Exactly solvable pieces for the spin-2 Heisenberg model on a partly triangle-decorated deltoidal trihexagonal lattice, J = (1, 1, 1, 1)

Spins 2 sit on the infinite deltoidal trihexagonal lattice with an extra site joined to both ends of each bond of one kind. Its 2D cell has twelve sites (A1 to A3, B, C1, C2, D1 to D6), and B(−1,1) is B shifted by (−1,1) cells. Each cell's 24 bonds form four symmetry classes:
class 1, J₁ = 1: A1–B, A1–B(−1,1), A2–B, A2–B(0,1), A3–B, A3–B(−1,0) (original bonds, making a connected net)
class 2, J₂ = 1: A1–C1, A1–C2, A2–C1(1,0), A2–C2, A3–C1, A3–C2(0,−1) (original bonds, making a connected net)
class 3, J₃ = 1: A1–D4, A1–D6, A2–D3, A2–D5(1,0), A3–D1, A3–D2 (making three-site paths)
class 4, J₄ = 1: C1–D2, C1–D5, C1–D6, C2–D1(0,1), C2–D3, C2–D4 (making three-arm stars)
H = Σ J Sᵢ·Sⱼ counts each bond once, with ħ = 1. Bound the ground-state energy per site, e.

Decimal bounds are rounded outwards (lower ones down, upper ones up). Gaps and percentages come from the printed numbers.

Let cₖ be the mean of ⟨S·S⟩ over class k. The classes have 1/2, 1/2, 1/2 and 1/2 bonds per site, so e = (1/2)c₁ + (1/2)c₂ + (1/2)c₃ + (1/2)c₄. An operator inequality on a small piece, averaged over its symmetry copies, constrains c₁, c₂, c₃ and c₄ in any state. Minimizing e under such constraints gives a lower bound. A piece's sites are numbered as listed, and a sum of spins shares its letter with its quantum number.

Single bonds allow −6 ≤ c₁, c₂, c₃, c₄ ≤ 4, so e ≥ −12, with the optimum c = (−6, −6, −6, −6).

Stars.
(a) On the four-arm star {A1, B, D4, D6, B(−1,1)}, K = S₂+S₃+S₄+S₅ and T = S₁+K give S₁·K = (1/2)T(T+1) − (1/2)K(K+1) − 3, with minimum −18 at (K, T) = (8, 6) (next −16 at (7, 5), then −14 at (6, 4)). Its bonds 1–2, 1–5 (class 1) and 1–3, 1–4 (class 3) give 2c₁ + 2c₃ ≥ −18, which the last optimum's −24 violates.
(b) On the six-arm star {C1, A1, A3, D2, D5, D6, A2(−1,0)}, K = S₂+…+S₇ and T = S₁+K give S₁·K = (1/2)T(T+1) − (1/2)K(K+1) − 3, with minimum −26 at (K, T) = (12, 10) (next −24 at (11, 9), then −22 at (10, 8)). Its bonds 1–2, 1–3, 1–7 (class 2) and 1–4, 1–5, 1–6 (class 4) give 3c₂ + 3c₄ ≥ −26, which the last optimum's −36 violates.
By (a) and (b), e = (1/4)(2c₁ + 2c₃) + (1/6)(3c₂ + 3c₄) ≥ −9/2 − 13/3 = −53/6, now at c = (−13/3, −4, −14/3, −14/3).

Simplices.
(c) On the triangle {A3, C1, D2}, T = S₁+S₂+S₃ gives S₁·S₂ + S₁·S₃ + S₂·S₃ = (1/2)T(T+1) − 9, with minimum −9 at T = 0 (next −8 at 1, then −6 at 2). Its bonds 1–2 (class 2), 1–3 (class 3) and 2–3 (class 4) give c₂ + c₃ + c₄ ≥ −9, which the last optimum's −40/3 violates.
The new optimum also rests on a piece of an earlier kind.
(d) The six-arm star {B, A1, A2, A3, A2(0,−1), A3(1,0), A1(1,−1)} has the levels of (b). Its six bonds of class 1 give 6c₁ ≥ −26, which the last optimum's −26 just meets.
By (d) and (c), e = (1/12)(6c₁) + (1/2)(c₂ + c₃ + c₄) ≥ −13/6 − 9/2 = −20/3, now at c = (−13/3, −4, −1/3, −14/3).

Complete multipartite pieces gain nothing, as c = (−13/3, −4, −1/3, −14/3) still satisfies the one inequality kept for these pieces: 2c₁ + 2c₂ ≥ −20, from equal weights on the square {A1, A2, B, C2} (opposite corners first).

Pieces with weighted inner bonds.
(e) On the 7-site piece {A1, B, B(−1,1), C1, D6, C2, D4}, K = S₄+S₅, L = S₆+S₇, M = S₂+S₃+K+L and T = S₁+M give S₁·M + S₆·S₇ + S₄·S₅ = (1/2)T(T+1) − (1/2)M(M+1) + (1/2)L(L+1) + (1/2)K(K+1) − 15, with minimum −24 at (K, L, M, T) = (1, 1, 6, 4), (1, 2, 7, 5) and (2, 2, 8, 6) (next −23), up to swapping like groups of sites. Its bonds 1–2, 1–3 (class 1), 1–4, 1–6 (class 2), 1–5, 1–7 (class 3) and 4–5, 6–7 (class 4) give 2c₁ + 2c₂ + 2c₃ + 2c₄ ≥ −24, which the last optimum's −80/3 violates.
By (e), e = (1/4)(2c₁ + 2c₂ + 2c₃ + 2c₄) ≥ −6, now at c = (−13/3, −5/3, −3, −3).

Trial states give upper bounds.
Point the spins in a plane, with A1 at 0°, A2 at 0°, A3 at 0°, B at 180°, C1 at 120°, C2 at 120°, D1 at 240°, D2 at 240°, D3 at 240°, D4 at 240°, D5 at 240°, D6 at 240° in every cell. Then c₁ = 4cos 180°, c₂ = 4cos 120°, c₃ = 4cos 120° and c₄ = 4cos 120°, so e ≤ −5.
Put B, D1, D2, D3, D4, D5 and D6 down and A1, A2, A3, C1 and C2 up in every cell. Then 6 of 6, 0 of 6, 6 of 6 and 6 of 6 bonds are antiparallel, so c = (−4, 4, −4, −4) and e ≤ −4.
On each antiparallel bond, with i up and j down, now apply exp(−2iθ SˣᵢSʸⱼ), and write s = sin θ, u = cos θ. These gates commute, and a partner of spin S shortens a site's mean spin by u^(2S). Summing 2S over a site's partners gives m = 16 (A1, A2, A3), 24 (B), 12 (C1, C2) and 8 (D1, D2, D3, D4, D5, D6). With g = uᵐ⁻¹, a gated bond's ⟨S·S⟩ is multiplied by gᵢgⱼ + s(gᵢ + gⱼ), and any other's by u^(2S) for each partner that its ends don't share:
  c₁ = −4u³⁸ − 4su¹⁵ − 4su²³
  c₂ = 4u²⁰
  c₃ = −4u²² − 4su⁷ − 4su¹⁵
  c₄ = −4u¹⁸ − 4su⁷ − 4su¹¹
At s = 0.1, c ≈ (−4.0320, 3.6175, −4.3385, −4.4187) and e ≤ −4.5858.

Each row keeps the pieces above it, except in the last column. Gaps run from the exact fractions above to the −5 of the coplanar state, relative to its magnitude.
pieces added | inequalities kept for these pieces (the strongest for each left side) | e ≥ | gap | e ≥ from these and single bonds
single bonds | 8 | −12.0000 | 140% | −12.0000
stars | 23 | −8.8334 | 77% | −8.8334
simplices | 1 | −6.6667 | 33% | −7.5000
complete multipartite pieces | 1 | −6.6667 | 33% | −11.0000
pieces with weighted inner bonds | 102 | −6.0000 | 20% | −6.0000
The last column also rests on:
  for simplices, e = (1/2)c₁ + (1/2)(c₂ + c₃ + c₄) ≥ −3 − 9/2 = −15/2
  for complete multipartite pieces, e = (1/2)c₃ + (1/2)c₄ + (1/4)(2c₁ + 2c₂) ≥ −3 − 3 − 5 = −11
Of the inequalities kept in all rows together, 121 aren't printed above, as no bound in the table needs them.

So −6.0000 ≤ e ≤ −5.0000. With e ≤ −5, single bonds and the lettered inequalities force −4.334 ≤ c₁ ≤ −1.000; c₃ ≤ 3.000.

Varying J₂ alone also uses:
  3c₄ ≥ −14, from equal weights on the three-arm star {C1, D2, D5, D6}
  c₂ + 2c₃ + 2c₄ ≥ −16, from weights 2 (1–2, 1–3) and 1 (2–3) on the triangle {D1, A3, C2(0,−1)}
  9c₂ + 2c₃ + 3c₄ ≥ −48, from weights 3 (1–2, 1–3, 1–4, 1–5) and 2 (4–5) on the 5-site piece {C1, A1, A2(−1,0), A3, D2}
  6c₁ + 6c₂ + 6c₃ + 4c₄ ≥ −66, from weights 3 (1–2, 1–3, 1–4, 1–5, 1–6, 1–7) and 2 (4–5, 6–7) on the 7-site piece {A1, B, B(−1,1), C1, D6, C2, D4}
  9c₂ + 6c₃ + 9c₄ ≥ −60, from weights 3 (1–2, 1–3, 1–4, 1–5, 1–6, 1–7) and 2 (2–3, 4–5, 6–7) on the three-triangle windmill {C1, A1, D6, A3, D2, D5, A2(−1,0)}
The bound is then a broken line:
J₂ | optimal c | e ≥
0 to 1/2 | (−13/3, 8/3, −14/3, −14/3) | −41/6 + (4/3)J₂
1/2 to 1 | (−13/3, 2/3, −14/3, −11/3) | −19/3 + (1/3)J₂
1 to 6/5 | (−13/3, −5/3, −3, −3) | −31/6 − (5/6)J₂
6/5 to 2 | (−13/3, −14/3, −6/5, −6/5) | −101/30 − (7/3)J₂